Four spinless fermions in a quartic double well, in one dimension

Four spinless fermions (ħ = m = 1) move in the continuum on the whole line, in the potential v(x) = 0.25x⁴ − x² + 0.05x. They have the Gaussian repulsion w(r) = 2 exp(−4r²). E is the lowest level, and E′ the second level.

Bounds, including those on v, orbital energies and Onsager's cost, are rounded outwards (lower ones down, upper ones up); a tiny safety margin can shift even round values. Gaps come from the printed numbers.

Cutting the line at ±4 with Neumann conditions can only lower E, and v ≥ 47.799 outside. With one, two, three or four particles out there, their repulsion dropped and the rest bounded as below, the energy is at least 1.146 + 47.799 = 48.945, −0.238 + 2 × 47.799 = 95.360, −0.308 + 3 × 47.799 = 143.089 or 4 × 47.799 = 191.196. So a lower bound for |x| < 4 holds on the whole line, up to 48.945.

Inside the cuts, orbitals 1 to 6 have energies of at least −0.308, 0.053, 1.227, 2.459, 3.938, 5.581. Dropping w gives E ≥ −0.308 + 0.053 + 1.227 + 2.459 = 3.431.

Onsager: w is positive definite, so the four particles with countercharges 0.7, 0.7, 0.7 and 0.7 at −1.75, −0.75, 0.5 and 1.75 have energy ≥ 0, self-terms included. In place of their repulsion, v gains 0.7w(|x + 1.75|) + 0.7w(|x + 0.75|) + 0.7w(|x − 0.5|) + 0.7w(|x − 1.75|), at a cost of ½(4 + 0.7² + 0.7² + 0.7² + 0.7²)w(0) + 0.49w(1) + 0.98w(1.25) + 0.49w(2.25) + 0.49w(2.5) + 0.49w(3.5) ≤ 5.982. The new levels inside the cuts give E ≥ 0.746 + 1.122 + 2.234 + 3.498 − 5.982 = 1.618, worse than dropping w.

A preliminary trial state gives E ≤ 3.93. Bazley's inequality w ≥ P[P(w + c)⁻¹P]⁻¹P − c holds for any projection P and shift c > 0. If P keeps the orbital products with energy under the cutoff 3.93 + 6c, all others stay at or above 3.93, and a finite matrix gives the bound. Projected singly, the pairs in the orbitals (1,2,3,4), even or odd under exchange, would trade means for harmonic means:
pair | number | ⟨w⟩ | 1/⟨1/(w + 0.15)⟩ − 0.15
(1,2) odd | 1 | 0.367 − 0.348 ≈ 0.019 | 0.006
(1,3) odd | 1 | 0.353 − 0.276 ≈ 0.077 | 0.022
(1,4) odd | 1 | 0.325 − 0.219 ≈ 0.106 | 0.030
(2,3) odd | 1 | 0.303 − 0.212 ≈ 0.091 | 0.026
(2,4) odd | 1 | 0.327 − 0.210 ≈ 0.117 | 0.031
(3,4) odd | 1 | 0.322 − 0.210 ≈ 0.112 | 0.027
First order is about 3.431 + 0.019 + 0.077 + 0.106 + 0.091 + 0.117 + 0.112 ≈ 3.953. The cutoff 4.83 keeps one state and gives 3.587. The best trial state's main configurations in the first eight orbitals have these uncertified weights.
orbitals | energy | in that matrix's lowest state | in the best trial state
(1,2,3,4) | −0.308 + 0.053 + 1.227 + 2.459 = 3.431 | 1.0000 | 0.9950
(1,2,4,5) | −0.308 + 0.053 + 2.459 + 3.938 = 6.142 | left out | 0.0023
(1,2,3,6) | −0.308 + 0.053 + 1.227 + 5.581 = 6.553 | left out | 0.0005
(2,3,4,5) | 0.053 + 1.227 + 2.459 + 3.938 = 7.677 | left out | 0.0004
(1,3,4,6) | −0.308 + 1.227 + 2.459 + 5.581 = 8.959 | left out | 0.0004
(1,2,5,6) | −0.308 + 0.053 + 3.938 + 5.581 = 9.264 | left out | 0.0003
all others | – | under 0.0005 | 0.0011

Rayleigh–Ritz with walls at ±4 gives upper bounds, and gaps are relative to w's effect, 0.495.
c | cutoff | Neumann states | lower | upper | gap | time
0.15 | 4.83 | 1 | 3.58 | 3.96 | 77% | 50 ms
0.5 | 6.93 | 4 | 3.72 | 3.95 | 46% | 60 ms
1 | 9.93 | 12 | 3.81 | 3.94 | 26% | 80 ms
2 | 15.93 | 48 | 3.886 | 3.933 | 9.5% | 80 ms
3 | 21.93 | 123 | 3.909 | 3.930 | 4.2% | 0.12 s
5 | 33.93 | 431 | 3.9233 | 3.9269 | 0.73% | 0.34 s
7 | 45.93 | 1048 | 3.92570 | 3.92642 | 0.15% | 1.1 s
So 3.92570 ≤ E ≤ 3.92642. The trial state has ⟨Σw⟩ ≈ 0.467 and largest natural occupations 1.000, 1.000, 0.999, 0.999.

The same method encloses the other states.
state | bound without w (inside the cuts) | main orbitals and weight | lower | upper | minus E
second level | 4.910 | (1,2,3,5), 99% | 5.46023 | 5.46111 | [1.53381, 1.53541]
third level | 6.142 | (1,2,4,5), 99% | 6.7480 | 6.7491 | [2.82158, 2.82340]

Other repulsions give:
w | E | E′ − E
0.2 exp(−4r²) | [3.48435, 3.48442] | [1.48414, 1.48429]
0.5 exp(−4r²) | [3.56088, 3.56119] | [1.49260, 1.49329]
exp(−4r²) | [3.6853, 3.6864] | [1.5059, 1.5084]
3 exp(−4r²) | [4.1482, 4.1548] | [1.5531, 1.5675]